Stretching zero-point energy of BaCl₂

Consider the 2 bonds of BaCl₂, leaving out all other motion: 1 and 2 are Ba–Cl (2.741 Å, a = 1.21 Å⁻¹). With Δrᵢ a bond's extension and aᵢ its Morse parameter, let xᵢ = aᵢΔrᵢ ∈ ℝ, pᵢ = −i∂/∂xᵢ and yᵢ = 1 − exp(−xᵢ). Wilson's kinetic matrix and B3LYP/def2-TZVPP force constants, rounded and without couplings under 0.4%, give symmetric matrices g and f. In cm⁻¹, H = p·gp + y·fy, with

p·gp = 0.885(p₁² + p₂²) − 0.22p₁p₂,
y·fy = 20200(y₁² + y₂²) + 4000y₁y₂.

Bound its lowest eigenvalue E. All claims are about this model, not about experiment.

Bounds, including any figure marked "at least" or "at most", are rounded outwards (lower ones down, upper ones up); within lower bounds, ε and d·η/2 are rounded up, and the bonds' energies down, while the full N is shrunk slightly. The percentages below come from the printed numbers.

Uncoupled, each bond would be a Morse oscillator with energy √(gᵢᵢfᵢᵢ) − gᵢᵢ/4, in all 2·133.484 = 266.968. Since |2gᵢⱼpᵢpⱼ| ≤ ε(gᵢᵢpᵢ² + gⱼⱼpⱼ²) for ε = |gᵢⱼ|/√(gᵢᵢgⱼⱼ), and likewise for f, paying for the cross terms leaves the shares (0.875, 0.875) of the gᵢᵢ and (0.9, 0.9) of the fᵢᵢ. So E ≥ 2·118.45 = 236.9, and with one quantum in bond 1 the next level is at least 472.66.

Completing a square with any vector field F(x) gives p·gp ≥ div F − F·g⁻¹F. Take F = N(y − η) for a matrix N with diagonal d, so that div F = Σdᵢ(1 − yᵢ), and put η = f⁻¹d/2. What remains is a quadratic form, and

E ≥ tr N − d·η/2 whenever f − Nᵀg⁻¹N ⪰ 0.

For N = diag(131.1, 131.1) that matrix has the pivots 475, 44.8, and E ≥ 262.2 − 0.39. The choice N = √(gf) makes the matrix vanish. Its trace is half the sum of the harmonic frequencies 262.3, 269.1, which before their rounding is at least 265.7375. It has d = (132.87, 132.87) and η = (0.00299, 0.00299), whose unrounded values give d·η/2 ≤ 0.3977. A rounded version that passes the test exactly is N = [132.86, −1.7; −1.7, 132.86], which gives 265.322.

From above, take the product of exp(−bᵢ(1 − mᵢ)xᵢ + bᵢyᵢ), with b = (151.1, 151.1) and means ⟨y⟩ = m = (0.00301, 0.00301). Its energy is 133.32 (kinetic) + 133.28 (variances) + 0.40 (m·fm). Ritz's method multiplies it by polynomials in y. Each distance below is to the best opposite bound, 265.341943 or 265.341959, relative to the anharmonic correction 0.3977.

method | bound | distance | time
N diagonal | ≥ 261.81 | 888% | 20 ms
N full (4 entries) | ≥ 265.3398 | 0.54% | 1 ms
degree 0 (1 function) | ≤ 267.1 | 442% | 10 ms
degree 2 (6 functions) | ≤ 265.357 | 3.8% | 20 ms
degree 4 (15 functions) | ≤ 265.34213 | 0.047% | 20 ms
degree 6 (28 functions) | ≤ 265.341959 | 0.0040% | 20 ms

Temple's inequality, with the variance 0.003043 at degree 6 and the next level's bound 472.66, gives E ≥ 265.341943. That beats the full N. So 265.341943 ≤ E ≤ 265.341959 for BaCl₂, and the uncoupled value is too high by at least 1.6.

Relative to the diagonal, bonds 1 and 2 are coupled by −0.124 in g and 0.099 in f, and their y's have correlation −0.112 in the Ritz state. Ignoring it costs at most 3.6 from below (N diagonal) and at most 1.8 from above (a product).

Gaps and ratios use the printed bounds unless stated. Intermediate decimals and uncertified values are each rounded from full precision. The final lower bound is from Temple's inequality. The rounded N that is printed proves less.